SU(4) electrons at fillings 2/5, 9/10 and 7/3 of graphene's N = 1 Landau level, with Yukawa repulsion

Electrons with four degenerate flavours on the infinite plane are confined to graphene's N = 1 Landau level, with ν particles per flux quantum. Lengths are in magnetic lengths ℓ, and energies in e²/ℓ. The pair potential is v(r) = exp(−0.6r)/r, with transform v̂(k) = 2π/√(k² + 0.36). The level's form factor is F = 1 − (1/4)x, with x = k². We bound ε, the least interaction energy per particle less the uniform mean field, over all flavour states, in this projected model.

Bounds are rounded outwards: lower ones and their terms down, and upper ones (the trial states' energies) up. Gaps and percentages come from the printed numbers.

The guiding centres Rⱼ have a structure factor s = ⟨|Σⱼ exp(ik·Rⱼ)|²⟩/N ≥ 0, averaged over angles and without the mean density's peak. Write x = k² and [f] = ∫s f exp(−x/2) dx. A particle has on average aₘ = 2ν − 2(−1)ᵐ + [Lₘ] ≥ 0 partners of relative angular momentum m, with Laguerre's Lₘ(x). Swapping a pair's flavours gives −(−1)ᵐ, so the SU(4) generators' structure factor, also nonnegative, has moments [Lₘ]′ = 15/2 − (5/4)aₘ for even m and −15/2 + (3/4)aₘ for odd m. Pairs of holes can't be negative in number either, so aₘ ≥ 20 − 40/ν for odd m and 12 − 24/ν for even m. With U = (1 − (1/4)x)² v̂/(4π), ε = ε₀ + [U]/2, where ε₀ = −½∫U exp(−x/2) dx = −0.24131, rounded down. Since s ≥ 0, any W ≤ U has [W] ≤ [U], and any Y ≥ 0 has [Y] ≥ 0. A certificate is a W whose moment the constraints bound from below. Interval arithmetic proves each inequality for all x > 0.

ν = 2/5.
W = 0.164975L₀ + 0.0681L₁ + 0.0291L₂ + 0.0026L₃ = 0.264775 − 0.1341x + 0.0369x²/2 − 0.0026x³/6 ≤ U
Y = 0.0001L₀ ≥ 0

x | 0.5 | 1 | 2 | 3.1 | 4 | 7 | 12.9
U | 0.4128 | 0.2412 | 0.0814 | 0.0136 | 0 | 0.1037 | 0.6798
W | 0.2023 | 0.1487 | 0.0669 | 0.0135 | −0.0042 | 0.0815 | 0.6749
Y | 0.0001 | 0.0001 | 0.0001 | 0.0001 | 0.0001 | 0.0001 | 0.0001

So [W] − [Y]′ = 0.246 − 0.52955ν + 0.1651a₀ + 0.0681a₁ + 0.0291a₂ + 0.0026a₃, and ε ≥ −0.2414 + 0.0170 = −0.2244.

ν = 9/10. No short certificate was found that gains much.

ν = 7/3. No short certificate was found that gains much.

Upper bounds come from Hartree–Fock states with full flavours and one partly filled. Uniform occupation f of a flavour gives its particles fε₀. One crystal with nearly the same aₘ as another is left out.

State | ν = 2/5 | ν = 9/10 | ν = 7/3
uniform occupation | −0.096 | −0.2171 | −0.2183
stripes | −0.165 (period 4) | −0.2221 (period 5.6) | −0.2285 (period 4.1)
triangular Wigner crystal | −0.179 | −0.2232 (of holes) | −0.2313
triangular crystal of 2-particle bubbles | −0.155 | – | −0.2257
triangular crystal of 3-particle bubbles | −0.126 | – | −0.2201

Optimized lower bounds follow, first from the pair constraints up to a given m, and last with one group of them left out.

Constraints | ν = 2/5 | ν = 9/10 | ν = 7/3 | Time
s ≥ 0 alone | −0.242 | −0.2414 | −0.2414 | –
m ≤ 1 | −0.237 | −0.2414 | −0.2414 | 0.03 s
m ≤ 3 | −0.224 | −0.2414 | −0.2414 | 0.06 s
m ≤ 5 | −0.224 | −0.2414 | −0.2414 | 0.07 s
m ≤ 7 | −0.224 | −0.2414 | −0.2414 | 0.07 s
m ≤ 11 | −0.224 | −0.2414 | −0.2414 | 0.1 s
m ≤ 15 | −0.224 | −0.2414 | −0.2414 | 0.2 s
m ≤ 19 | −0.224 | −0.2414 | −0.2414 | 0.2 s
m ≤ 19 without aₘ ≥ 0 | −0.242 | −0.2414 | −0.2414 | –
m ≤ 19 without the flavour channel | −0.224 | −0.2414 | −0.2414 | –
m ≤ 19 without hole pairs | – | – | −0.2414 | –

With gaps relative to the best trial energy:
At ν = 2/5, −0.224 ≤ ε ≤ −0.179 (25%); at maximal polarization, the pair constraints of the one partly filled flavour give ε ≥ −0.220.
At ν = 9/10, −0.2414 ≤ ε ≤ −0.2232 (8.2%); at maximal polarization, the pair constraints of the one partly filled flavour give ε ≥ −0.2234.
At ν = 7/3, −0.2414 ≤ ε ≤ −0.2313 (4.4%); at maximal polarization, the pair constraints of the one partly filled flavour give ε ≥ −0.2357.

The first amplitudes at the relaxations' optima are uncertified, and 0 means under 0.0005. They're left out for ν = 9/10 and ν = 7/3.

m | 0 | 1 | 2 | 3 | 4 | 5 | 6 | 7
pseudopotential Vₘ | 0.356 | 0.190 | 0.109 | 0.0536 | 0.0328 | 0.0219 | 0.0154 | 0.0112
ν = 2/5: aₘ with pair constraints | 0 | 0 | 0 | 0.07 | 5.83 | 0 | 0 | 0
in the best trial state | 0 | 0.58 | 0 | 2.01 | 0 | 2.11 | 0 | 1.28